Symmetry sectors of the t–J model on a trigonal bipyramid

The bonds ⟨ij⟩ are 1–2, 1–3, 1–4, 1–5, 2–3, 2–4, 2–5, 3–4, 3–5. N electrons, at most one to a site, hop with amplitude −t and interact by Σ J(Sᵢ·Sⱼ − nᵢnⱼ/4). Enclose the lowest eigenvalue E₀, and find its symmetry, for
  (a) N = 2; t = 2 on 1–2, 1–3, 2–3 and −1 elsewhere; J = 2 on 1–2, 1–3, 2–3 and 6 elsewhere
  (b) N = 2; t = 1; J = 2
  (c) N = 2; t = 3; J = 2

Bounds are rounded outwards (lower ones down, upper ones up).

(a) Label an empty site 0, and order the creation operators by site, ↑ before ↓. A symmetry relabels them, and reordering gives a sign. Take Sᶻ = 0, which every multiplet has. Split the 20 states by their signs under the site swap (1 2)(4 5), the site swap (1 2) and ↑ ↔ ↓. In a sector, the amplitudes of a few configurations fix the rest, and each row below gives Hψ at one of them.

Sector (+ + +), on ↑0↓00, ↑00↓0, 00↑↓0: [[−2, 2, −2], [1, −2, −2], [−2, −4, 0]]. Each diagonal entry, less the sizes of the rest of its row, gives the start of a Gershgorin disc: −6, −5, −6. So no level is below −6.

Sector (+ + −), on ↑↓000, ↑0↓00, ↑00↓0, 00↑↓0, 000↑↓: [[−2, −4, 4, 0, 0], [−2, −4, 2, 2, 0], [1, 1, −8, −2, 1], [0, 2, −4, −6, 1], [0, 0, 4, 2, 0]]. Its characteristic polynomial is x⁵ + 20x⁴ + 108x³ + 116x² − 236x + 72 = (x² + 4x − 2)(x³ + 16x² + 46x − 36). At x = −11.87 − u, x³ + 16x² + 46x − 36 is −(u³ + 19.61u² + 88.8507u + 0.115…), which has no zero for u ≥ 0, and at x = −11.86 it has the other sign, about 0.77. The factor x² + 4x − 2 first vanishes at −2 − √6 ≈ −4.45. So the lowest root lies between −11.87 and −11.86.

Sector (+ − +), on ↑00↓0: one level, 2.

Sector (+ − −), on ↑00↓0: one level, −4.

Sector (− + +), on ↑00↓0, 00↑↓0, 000↑↓: [[−2, −2, −1], [−4, 0, −1], [−4, −2, 0]]. Gershgorin's discs start at −5, −5, −6. So no level is below −6.

Sector (− + −), on ↑00↓0, 00↑↓0: [[−8, −2], [−4, −6]]. Gershgorin's discs start at −10, −10. So no level is below −10.

Sector (− − +), on ↑↓000, ↑0↓00, ↑00↓0: [[0, −4, 4], [−2, 2, 2], [1, 1, 2]]. Gershgorin's discs start at −8, −2, 0. So no level is below −8.

Sector (− − −), on ↑0↓00, ↑00↓0: [[0, 2], [1, −4]]. Gershgorin's discs start at −2, −5. So no level is below −5.

So −11.87 ≤ E₀ ≤ −11.86, in sector (+ + −). Every level of the other sectors is at least 1.86 higher. Under ↑ ↔ ↓, total spin S has the sign (−1)^(N/2 − S), and only S = 0 and 1 occur. The spin is 0.

(b) Split the 20 states by their signs under the site swap (1 2)(4 5), the site swap (1 2) and ↑ ↔ ↓.

Sector (+ + +), on ↑0↓00, ↑00↓0, 00↑↓0: [[−1, −2, 2], [−1, −1, −1], [2, −2, 0]]. Gershgorin's discs start at −5, −3, −4. So no level is below −5.

Sector (+ + −), on ↑↓000, ↑0↓00, ↑00↓0, 00↑↓0, 000↑↓: [[−2, −2, −4, 0, 0], [−1, −3, −2, −2, 0], [−1, −1, −3, −1, −1], [0, −2, −2, −2, −1], [0, 0, −4, −2, 0]]. Its polynomial is x⁵ + 10x⁴ + 17x³ − 28x² − 50x + 24 = (x² + 2x − 1)(x³ + 8x² + 2x − 24). At x = −7.28 − u, x³ + 8x² + 2x − 24 is −(u³ + 13.84u² + 44.5152u + 0.401…), and at x = −7.27 it is about 0.043. The factor x² + 2x − 1 first vanishes at −1 − √2 ≈ −2.41. So the lowest root lies between −7.28 and −7.27.

Sector (+ − +), on ↑00↓0: one level, 1.

Sector (+ − −), on ↑00↓0: one level, −1.

Sector (− + +), on ↑00↓0, 00↑↓0, 000↑↓: [[−1, −1, 1], [−2, 0, 1], [4, 2, 0]]. Gershgorin's discs start at −3, −3, −6. So no level is below −6.

Sector (− + −), on ↑00↓0, 00↑↓0: [[−3, −1], [−2, −2]]. Gershgorin's discs start at −4, −4. So no level is below −4.

Sector (− − +), on ↑↓000, ↑0↓00, ↑00↓0: [[0, −2, −4], [−1, 1, −2], [−1, −1, 1]]. Gershgorin's discs start at −6, −2, −1. So no level is below −6.

Sector (− − −), on ↑0↓00, ↑00↓0: [[−1, −2], [−1, −1]]. Gershgorin's discs start at −3, −2. So no level is below −3.

So −7.28 ≤ E₀ ≤ −7.27, in sector (+ + −). Every level of the other sectors is at least 1.27 higher. The spin is 0.

(c) Split the 20 states by their signs under the site swap (1 2)(4 5), the site swap (1 2) and ↑ ↔ ↓.

Sector (+ + +), on ↑0↓00, ↑00↓0, 00↑↓0: [[−3, −6, 6], [−3, −3, −3], [6, −6, 0]]. Gershgorin's discs start at −15, −9, −12. So no level is below −15.

Sector (+ + −), on ↑↓000, ↑0↓00, ↑00↓0, 00↑↓0, 000↑↓: [[−2, −6, −12, 0, 0], [−3, −5, −6, −6, 0], [−3, −3, −5, −3, −3], [0, −6, −6, −2, −3], [0, 0, −12, −6, 0]]. Its polynomial is x⁵ + 14x⁴ − 111x³ − 580x² + 1918x + 7344 = (x² − 2x − 17)(x³ + 16x² − 62x − 432). At x = −18.11 − u, x³ + 16x² − 62x − 432 is −(u³ + 38.33u² + 342.3963u + 1.20…), and at x = −18.1 it is 2.219. The factor x² − 2x − 17 first vanishes at 1 − 3√2 ≈ −3.24. So the lowest root lies between −18.11 and −18.1.

Sector (+ − +), on ↑00↓0: one level, 3.

Sector (+ − −), on ↑00↓0: one level, 1.

Sector (− + +), on ↑00↓0, 00↑↓0, 000↑↓: [[−3, −3, 3], [−6, 0, 3], [12, 6, 0]]. Gershgorin's discs start at −9, −9, −18. So no level is below −18.

Sector (− + −), on ↑00↓0, 00↑↓0: [[−5, −3], [−6, −2]]. Gershgorin's discs start at −8, −8. So no level is below −8.

Sector (− − +), on ↑↓000, ↑0↓00, ↑00↓0: [[0, −6, −12], [−3, 3, −6], [−3, −3, 3]]. Gershgorin's discs start at −18, −6, −3. So no level is below −18.

Sector (− − −), on ↑0↓00, ↑00↓0: [[1, −6], [−3, 1]]. Gershgorin's discs start at −5, −2. So no level is below −5.

So −18.11 ≤ E₀ ≤ −18.1, in sector (+ + −). Every level of the other sectors is at least 0.10 higher. The spin is 0.